Two electrons in an elliptic quantum dot in a magnetic field

Two electrons in a trap with frequencies 1 and 1.2, and a magnetic field of cyclotron frequency 0.5, have the relative Hamiltonian H = p² + ¼[1.0625x² + 1.5025y²] − 0.25L + λ/r on ℝ², in oscillator units, with λ = 9 and L the angular momentum. E₁ ≤ E₂ ≤ … are its triplet levels that are odd under inversion.

Bounds, including ρ, are rounded outwards (lower ones down, upper ones up), and the starting bound on E₁₂ is lowered by a further 0.001. Gaps come from the printed numbers.

At λ = 0 the modes have frequencies ½[√(2.2² + 0.5²) ∓ √(0.2² + 0.5²)], so the levels 0.858793(i + ½) + 1.397310(j + ½), with i + j odd, begin with 1.9868 at (1, 0), 2.5254 at (0, 1), 3.7044 at (3, 0), 4.2429 at (2, 1), 4.7815 at (1, 2), 5.3200 at (0, 3), 5.4220 at (5, 0), 5.9605 at (4, 1), 6.4991 at (3, 2), 7.0376 at (2, 3), 7.1396 at (7, 0) and 7.5761 at (1, 4). The tangent 9/r ≥ 13.5/2.78 − 4.5r²/2.78³ takes 0.8378 off each squared trap frequency, leaving modes 0.3282 and 0.9522. So E₁ ≥ 5.824 from 4.8561 + 1.5 × 0.3282 + 0.5 × 0.9522 and E₂ ≥ 6.448 from 4.8561 + 0.5 × 0.3282 + 1.5 × 0.9522.

Trial functions are rᵏ exp(ilθ) exp(−0.275r²), with θ the angle from the x axis and |l| ≤ k ≤ D. H sends rᵏ to (l² − k²)rᵏ⁻² + λrᵏ⁻¹ + (1.1k + 1.1 − 0.25l)rᵏ + (0.073125 − 0.11 cos²θ)rᵏ⁺², and between l = −1, 1 and 3, cos²θ has diagonal 1/2, 1/2, 1/2 and couplings 1/4 and 1/4.

Levels rise with λ, and if Eₙ₊₁ ≥ ρ, a state with mean η < ρ and variance σ² proves Eₙ ≥ η − σ²/(ρ − η). So start from E₁₂ ≥ 7.575, and raise λ while the Ritz value of E₁₁ (D = 28) stays under that.
λ | Ritz values just below η | η − σ²/(ρ − η) | from here on
0.75 | 5.67, 6.26, 6.86, 7.35 | 7.4017 − (1.5×10⁻²³)/(7.575 − 7.4017) | E₁₁ ≥ 7.401
0.75 | 5.65, 5.67, 6.26, 6.86 | 7.3536 − (2.6×10⁻²⁰)/(7.401 − 7.3536) | E₁₀ ≥ 7.353
1.5 | 5.59, 5.92, 5.97, 6.56 | 7.2130 − (3.9×10⁻²⁵)/(7.353 − 7.2130) | E₉ ≥ 7.212
3 | 5.79, 6.30, 6.41, 6.63 | 7.1357 − (4.9×10⁻²⁵)/(7.212 − 7.1357) | E₈ ≥ 7.135
4 | 5.32, 6.25, 6.72, 6.74 | 7.0716 − (8.0×10⁻²⁶)/(7.135 − 7.0716) | E₇ ≥ 7.071
4.5 | 5.06, 5.51, 6.48, 6.88 | 6.9386 − (2.1×10⁻²⁴)/(7.071 − 6.9386) | E₆ ≥ 6.938
4.5 | 4.45, 5.06, 5.51, 6.48 | 6.8824 − (6.9×10⁻²³)/(6.938 − 6.8824) | E₅ ≥ 6.882
5.25 | 4.80, 5.41, 5.79 | 6.8044 − (2.2×10⁻²⁵)/(6.882 − 6.8044) | E₄ ≥ 6.804
7.75 | 5.86, 6.51 | 6.7098 − (4.2×10⁻²⁵)/(6.804 − 6.7098) | E₃ ≥ 6.709
8 | 5.96 | 6.6087 − (2.8×10⁻²⁶)/(6.709 − 6.6087) | E₂ ≥ 6.608

At λ = 9, take ρ = 6.608. The same inequality, Temple's, now bounds E₁ from the unrounded η and σ². E₁'s gap is relative to its Coulomb shift 4.36.
D | functions | E₁ | σ² for E₁ | gap | time
4 | 12 | [6.23, 6.36] | 0.030 | 3.0% | 10 ms
6 | 24 | [6.3444, 6.3465] | 0.00053 | 0.048% | 10 ms
8 | 40 | [6.346333, 6.346367] | 8.6×10⁻⁶ | 0.00078% | 20 ms
12 | 84 | [6.346364737, 6.346364743] | 1.3×10⁻⁹ | 1.4×10⁻⁷% | 40 ms
For E₁ alone, ρ = 6.448 would have served too. E₁'s trial state has weights 0.0013, 0.1002, 0.8145, 0.0818, 0.0022 in l = −3, −1, 1, 3, 5, and under 0.0001 in each other l.